Certified correlations of a spin-(½, ½, 1, 1) Heisenberg strip with four sites, one square and two pentagons per cell

Each cell n ∈ ℤ has spins aₙ, bₙ, cₙ and dₙ of lengths ½, ½, 1 and 1 (ħ = 1), and

H = Σₙ [aₙ·bₙ + aₙ·cₙ + aₙ·dₙ + cₙ·aₙ₊₁ + dₙ·aₙ₊₁ + bₙ·bₙ₊₁].

Bound the mean of O = aₙ·bₙ, averaged over n, in every ground state, and then other correlations.

Bounds, including those on probabilities, are rounded outwards (lower ones down, upper ones up). Widths and probabilities come from the printed bounds.

The spectrum of O runs from −0.75 to 0.25. A matrix-product state of bond dimension χ = 48 has energy at most U = −2.9541 per cell. A ground state of H is a trial state for H + tΣₙO, so if that operator's energy is at least L(t), then t⟨O⟩ ≥ L(t) − U.

For t = 2, that operator is the sum of the translates of

K = 1.5 a₁·b₁ + 1.5 a₂·b₂ + a₁·c₁ + a₁·d₁ + c₁·a₂ + d₁·a₂ + b₁·b₂.

The lowest sectors of K begin at −2.927 for total spin 0, −(7 + √73)/4 ≈ −3.886001 for 1 and −3.691 for 2. So ⟨O⟩ ≥ (−3.887 + 2.9541)/2 ≥ −0.467.

For t = −2, take

K = −a₂·b₂ + a₂·c₂ + a₂·d₂ + c₁·a₂ + d₁·a₂ + b₁·b₂.

The lowest sectors of K begin at −2.317 for total spin 3/2, −2.815 for 5/2 and −3.314 for 7/2. The lowest is a root of 4λ³ + 12λ² − 28λ − 79. So ⟨O⟩ ≤ (−3.314 + 2.9541)/(−2) ≤ 0.180.

Averaged over translations, any state's density matrix on the consecutive sites b₁, c₁, d₁, a₂, b₂, c₂, d₂, a₃, b₃ (written b₁…b₃) has equal marginals on its first and last five spins. Minimizing the energy over all such matrices, at round values of t picked with hindsight from the optimization below, gives:

t | L(t) | ⟨O⟩
−5 | −3.422 | ≤ 0.094
−2 | −3.034 | ≤ 0.040
−1 | −3.001 | ≤ 0.047
1 | −3.176 | ≥ −0.222
2 | −3.394 | ≥ −0.220
5 | −5.217 | ≥ −0.453

With t optimized for each side, and shown rounded, the interval closes as follows. Each row rests on separate certificates, which are not printed. Widths are fractions of the operator's spectral range.

best cluster tried of each length, by L(0) | L(0) | best t (lower, upper) | ⟨O⟩ | width | time
a₁…b₂ | −3.766 | 2.48, −7.0 | −0.394 to 0.186 | 58% | 0.1 s
b₁…d₂ | −3.272 | 2.07, −4.53 | −0.244 to 0.114 | 36% | 0.2 s
a₁…d₂ | −3.268 | 2.006, −4.5 | −0.238 to 0.112 | 35% | 0.5 s
b₁…b₃ | −3.042 | 1.67, −1.53 | −0.210 to 0.037 | 25% | 2 s

Without any U, b₁…b₃ allows −0.75 to 0.25; with U = −2.295 (χ = 1), −0.549 to 0.215; with U = −2.668 (χ = 2), −0.360 to 0.148; with U = −2.903 (χ = 4), −0.238 to 0.066; with U = −2.939 (χ = 8), −0.219 to 0.046.

The same method bounds other means. The last two columns, from the density matrix that gives L(0) and from the trial state, are uncertified.

operator | spectral range | proved on b₁…b₃ | width | at L(0) | trial state
aₙ·bₙ | 1 | −0.210 to 0.037 | 25% | −0.088 | −0.077
aₙ·cₙ | 1.5 | −0.789 to −0.420 | 25% | −0.620 | −0.613
bₙ·bₙ₊₁ | 1 | −0.501 to −0.339 | 16% | −0.478 | −0.426
bₙ·cₙ | 1.5 | −0.209 to 0.309 | 35% | 0.083 | 0.062
cₙ·dₙ | 3 | 0.823 to 1 | 5.9% | 1.000 | 1.000
(cₙ·dₙ)² | 3 | 1 to 1.139 | 4.6% | 1.000 | 1.000
bₙ·aₙ₊₁ | 1 | −0.123 to 0.108 | 23% | −0.003 | 0.005
dₙ·cₙ₊₁ | 3 | 0.643 to 1 | 12% | 0.999 | 0.952
aₙ·aₙ₊₁ | 1 | 0.105 to 0.25 | 15% | 0.240 | 0.200

These averages over n have consequences. The spins aₙ and cₙ add up to ½ with mean probability 61.3 to 86.0%. The spins bₙ and bₙ₊₁ are entangled for at least some n, as −0.339 < −0.25, the limit for separable states, and form a singlet with mean probability 58.9 to 75.1%. The signs of ⟨aₙ·bₙ⟩, ⟨bₙ·cₙ⟩ and ⟨bₙ·aₙ₊₁⟩ stay open.